Replacing the long-range repulsion in a C₁₂H₁₂ non-Kekulé diradical with one hexagon by a short-range lower bound

The molecule is C₁₂H₁₂, with the SMILES [CH2]C(=C)C1=CC(=C)C(=C)C([CH2])=C1. Its 12 carbons, numbered in that order, have one π orbital each, and the 12 bonds are 1–2–3, 4–5–6–7, 8–9, 10–11, 2–4, 4–12, 6–8, 8–10 and 10–12. The Hamiltonian is H = −t Σ hᵢⱼ + U Σ nᵢ↑nᵢ↓ + Σ Vᵢⱼ(nᵢ − 1)(nⱼ − 1), where hᵢⱼ = Σσ (c†ᵢσ cⱼσ + h.c.) hops along a bond. Here t = 2.4 eV and U = 11.26 eV. The geometry is idealized as flat, with bonds of 1.4 Å, regular rings, radial bonds from the rings and 120° angles in the chains; 1–2–4–5 is trans. The last sum has each pair of atoms once. At r Å apart, Vᵢⱼ is Ohno's form U/√(1 + (Ur/14.4)²) rounded to 0.01 eV, which at the shortest distances gives 7.59 eV at 1.40 Å, 5.25 eV at 2.425 Å and 4.68 eV at 2.80 Å.

E₀ is the lowest energy of this finite Pariser–Parr–Pople model with 12 π electrons. How much of the repulsion can a short-range model keep, while staying below it as an operator?

Bounds are rounded outwards (lower ones down, upper ones up), and the uniform repulsion W is rounded down. Errors come from the printed numbers.

Up to one-body terms the repulsion is ½Σᵢⱼ Vᵢⱼnᵢnⱼ, with Vᵢᵢ = U. Some of its rows are:
atom 1: 11.26, 7.59, 5.25, 5.25, 3.67, 2.87, 2.31, 2.77, 2.20, 3.28, 2.77, 4.68
atom 2: 7.59, 11.26, 7.59, 7.59, 5.25, 3.67, 2.87, 3.28, 2.51, 3.67, 2.87, 5.25
atom 4: 5.25, 7.59, 5.25, 11.26, 7.59, 5.25, 3.67, 4.68, 3.28, 5.25, 3.67, 7.59
atom 5: 3.67, 5.25, 4.68, 7.59, 11.26, 7.59, 5.25, 5.25, 3.67, 4.68, 3.28, 5.25
atom 6: 2.87, 3.67, 3.28, 5.25, 7.59, 11.26, 7.59, 7.59, 5.25, 5.25, 3.67, 4.68
atom 7: 2.31, 2.87, 2.77, 3.67, 5.25, 7.59, 11.26, 5.25, 4.68, 3.67, 2.87, 3.28

Put xᵢ = nᵢ − 1, so that Σxᵢ = 0; all eigenvalues below are on such neutral vectors. If V − W is positive semidefinite on them, dropping ½x·(V − W)x can only lower the energy. This is Onsager's argument, and it leaves the repulsion W and a one-body potential. The simpler model's ground state, tried in the full H, also gives an upper bound. A uniform on-site W can be as large as V's least eigenvalue, 1.608 eV, whose charge pattern is (0.10, −0.26, 0.10, 0.41, −0.32, 0.39, −0.11, −0.44, 0.15, 0.39, −0.11, −0.32). With W = 1.6 eV, the dropped term's mean in H's numerical ground state is spread over V's eigenvectors as follows.

eigenvalue v | ⟨x²⟩ along it | ½(v − 1.6)⟨x²⟩
1.608 | 0.7064 | 0.003
2.025 | 0.6073 | 0.129
2.475 | 0.5715 | 0.250
3.145 | 0.5245 | 0.405
4.504 | 0.4359 | 0.633
4.726 | 0.3256 | 0.509
6.157 | 0.2509 | 0.572
6.414 | 0.2078 | 0.500
9.333 | 0.1423 | 0.550
13.062 | 0.0990 | 0.567
19.340 | 0.0485 | 0.430

A small semidefinite program then chooses, for each of three ranges, a W that is positive semidefinite on neutral vectors and makes that mean nearly least, and V − W ⪰ 0 is checked exactly after rounding. The table has one entry of each symmetry class where some W isn't 0.

atom or pair | V | W on-site | W up to one bond | W up to two bonds
1 | 11.26 | 4.99 | 5.13 | 5.61
2 | 11.26 | 0.15 | 2.96 | 5.94
4 | 11.26 | 0.81 | 4.31 | 4.30
5 | 11.26 | 2.88 | 4.14 | 5.18
6 | 11.26 | 0.15 | 3.90 | 6.17
7 | 11.26 | 4.94 | 5.14 | 8.16
8 | 11.26 | 1.26 | 4.86 | 3.66
9 | 11.26 | 3.46 | 5.42 | 2.88
1–2 | 7.59 | 0 | 0.80 | 2.47
2–4 | 7.59 | 0 | 0.97 | 2.11
4–5 | 7.59 | 0 | 1.45 | 1.42
5–6 | 7.59 | 0 | 1.29 | 2.50
6–7 | 7.59 | 0 | 1.32 | 3.74
6–8 | 7.59 | 0 | 1.42 | 1.82
8–9 | 7.59 | 0 | 1.89 | −0.03
1–3 | 5.25 | 0 | 0 | 0.64
1–4 | 5.25 | 0 | 0 | 0.37
2–5 | 5.25 | 0 | 0 | 0.49
4–6 | 5.25 | 0 | 0 | 0.10
5–7 | 5.25 | 0 | 0 | 1.51
5–8 | 5.25 | 0 | 0 | 0.45
5–12 | 5.25 | 0 | 0 | 0.19
6–9 | 5.25 | 0 | 0 | 0.09
6–10 | 5.25 | 0 | 0 | 0.34
7–8 | 5.25 | 0 | 0 | 0.42

Each interacting model's energy is certified by Barta's inequality in Lieb's cone of spin-reflection-positive states, in about 13 s. The best determinant found, which breaks spin symmetry with |n↑ − n↓| up to 0.69, gives −22.745 eV, which is 1.364 eV above the last row's upper bound. Errors are measured from that bound, as shares of this correlation energy.

W | largest eigenvalue of V − W | dropped term's mean in H's state | Σ⟨nᵢ↑nᵢ↓⟩ in the simpler model | E₀ ≥ | E₀ ≤ | lower bound's error
none (Hartree) | 19.34 | 7.684 | degenerate | −33.799 | – | 710%
uniform on-site | 17.74 | 4.548 | 2.47 | −29.575 | −22.891 | 401%
on-site | 16.97 | 3.338 | 2.21 | −27.962 | −23.472 | 282%
up to one bond | 12.97 | 1.445 | 2.10 | −25.691 | −23.946 | 116%
up to two bonds | 11.09 | 0.885 | 2.04 | −25.066 | −24.022 | 70%
all of V | 0.00 | 0.000 | 1.96 | −24.110 | −24.109 | –

Cutting V off in the fluctuations x, while keeping the one-body potential, isn't safe. Taking U alone or U and the bonds' Vᵢⱼ as W leaves least eigenvalues of −9.65 and −11.03 eV in V − W, and gives energies of about −14.064 and −32.028 eV, the first of which is above E₀.